Cutting a C₁₄H₁₄ dication with one hexagon into fragments: lower bounds in the Hubbard model

The neutral parent is C₁₄H₁₄, with the SMILES [CH2]C1=CC(=C)C(=CC=CC=C)C([CH2])=C1. Its 14 carbons, numbered in that order, have one π orbital each, and the 14 bonds are 1–2–3–4–5, 6–7–8–9–10–11, 12–13, 2–14, 4–6, 6–12 and 12–14. The Hamiltonian is H = −t Σ hᵢⱼ + U Σ nᵢ↑nᵢ↓, where hᵢⱼ = Σσ (c†ᵢσ cⱼσ + h.c.) hops along a bond. Here t = 1 and U = 4, so energies are in units of t.

We bound E₀, the lowest energy of this finite lattice model with 12 π electrons, using interacting pieces of at most six atoms.

Bounds are rounded outwards (lower ones down, upper ones up), unless marked “about”. Gaps and percentages come from the printed numbers.

From above, the best determinant found, which breaks spin symmetry with |n↑ − n↓| up to 0.88, gives −8.077 and a matrix-product state of bond dimension 200 gives E₀ ≤ −9.871, with a hopping energy of −13.6. For a lower bound, put xᵢ = nᵢ − 1 and qᵢ = xᵢ²/2. Since Σxᵢ = −2, the on-site terms equal 4Σqᵢ − 4, and any multiple μ(Σxᵢ + 2) can be subtracted. If H is cut into pieces, E₀ is at least the sum of their lowest eigenvalues, each taken over all electron numbers N and spins S (Anderson's bound).

Start with the bonds. Each term is shared equally among those of the 14 pieces that contain it. Here μ = −2.4, which leaves a constant of 0.8. Like pieces share a row.

piece | how many | N, S | energy ≥
−h₁₂ + 4q₁ + (4/3)q₂ + 2.4x₁ + 0.8x₂ | 3 | 1, 1/2 | −1.276
−h₂₃ + (4/3)q₂ + 2q₃ + 0.8x₂ + 1.2x₃ | 5 | 2, 0 | −1.350
−h₄₆ + (4/3)(q₄ + q₆) + 0.8(x₄ + x₆) | 2 | 2, 0 | −1.442
−h₇₈ + 2(q₇ + q₈) + 1.2(x₇ + x₈) | 3 | 2, 0 | −1.237
−h₁₀,₁₁ + 2q₁₀ + 4q₁₁ + 1.2x₁₀ + 2.4x₁₁ | 1 | 1, 1/2 | −1.305

So E₀ ≥ 0.8 − 3×1.276 − 5×1.350 − 2×1.442 − 3×1.237 − 1.305 = −17.678. The pieces' ground states disagree: ⟨q₁₀⟩ is 0.138 in {9, 10} but 0.225 in {10, 11} (the symmetry-averaged trial state has 0.129). Moving a little of a term to the piece where it contributes the higher energy raises the sum.

The next table tunes the shares, then adds a free-electron piece that spans the whole graph (its minimum is −Σ|one-electron levels|), and then lets overlapping pieces trade terms Sᵢ·Sⱼ, xᵢxⱼ and longer hops that cancel in the sum. Each entry has its own tuned μ. A piece that lies inside a larger one is dropped. A linking piece is a bond that those rings miss, with its neighbours if that makes at most six.

pieces | how many | atoms in each | equal | tuned | free piece | trades | gap/hopping energy | seconds
bonds | 14 | 2 | −17.61 | −17.43 | −14.09 | −14.09 | 31% | 2.0
stars (an atom and its neighbours) | 10 | 3–4 | −12.29 | −11.24 | −11.24 | −11.12 | 9.2% | 3.6
connected triples | 18 | 3 | −13.43 | −12.87 | −12.48 | −12.17 | 17% | 4.7
hexagons with linking pieces | 8 | 4–6 | −11.98 | −10.86 | −10.86 | −10.74 | 6.4% | 14
connected sets of four | 25 | 4 | −13.05 | −10.96 | −10.96 | −10.87 | 7.3% | 16
bonds with all their neighbours | 10 | 4–6 | −12.06 | −10.69 | −10.69 | −10.61 | 5.4% | 19

For the bonds with all their neighbours, the three steps remove 63%, 0% and 4% of the equal shares' gap. Without the free piece, the tuned bonds do worse than simply dropping U, which gives about −16.71.

Here is a whole certificate on the bonds with all their neighbours, with the shares from the column “tuned” rounded. Here μ = −1.22, which leaves a constant of −1.56. Two pieces are left with no terms. Copies are images under the symmetry (3↔14, 4↔12, 5↔13). A piece's slack is its mean in the symmetry-averaged trial state less its bound.

piece | copies | N, S | energy ≥ | slack
−0.5h₁₂ − 0.55h₂₃ − 0.44h₂,₁₄ − 0.16h₃₄ + 2q₁ + 1.99q₂ + 1.56q₃ + 0.17q₄ + 0.76q₁₄ + 0.61(x₁ + x₂) + 0.48x₃ + 0.06x₄ + 0.22x₁₄ | 2 | 4, 0 | −1.046 | 0.088
−0.01h₂₃ − 0.04(h₃₄ + h₄₅) − 0.02h₄₆ + 0.01(q₂ + q₆) + 0.11q₃ + 0.14q₄ + 0.15q₅ + 0.03x₃ + 0.04(x₄ + x₅) | 2 | 5, 1/2 | −0.072 | 0.010
−0.8h₃₄ − 0.96h₄₅ − 0.81h₄₆ − 0.25h₆₇ − 0.17h₆,₁₂ + 1.57q₃ + 3.61q₄ + 3.85q₅ + 1.67q₆ + 0.38q₇ + 0.08q₁₂ + 0.49(x₃ + x₆) + 1.12x₄ + 1.18x₅ + 0.11x₇ | 2 | 5, 1/2 | −1.888 | 0.188
−0.5h₆₇ − h₇₈ − 0.56h₈₉ + 0.64q₆ + 3.24q₇ + 3.16q₈ + 0.96q₉ + 0.24x₆ + x₇ + 0.92x₈ + 0.3x₉ | 1 | 3, 1/2 | −1.514 | 0.184
−0.44h₈₉ − (h₉,₁₀ + h₁₀,₁₁) + 0.84q₈ + 3.04q₉ + 4(q₁₀ + q₁₁) + 0.3x₈ + 0.92x₉ + 1.22(x₁₀ + x₁₁) | 1 | 4, 0 | −1.615 | 0.074

So E₀ ≥ −1.56 − 2×1.046 − 2×0.072 − 2×1.888 − 1.514 − 1.615 = −10.701. The slacks of all copies add up to 0.830, which is this certificate's gap, and 45% of that lies in the piece on {3, 4, 5, 6, 7, 12} and its image. The best entry in the table of all the cuts gives −10.61 ≤ E₀ ≤ −9.871.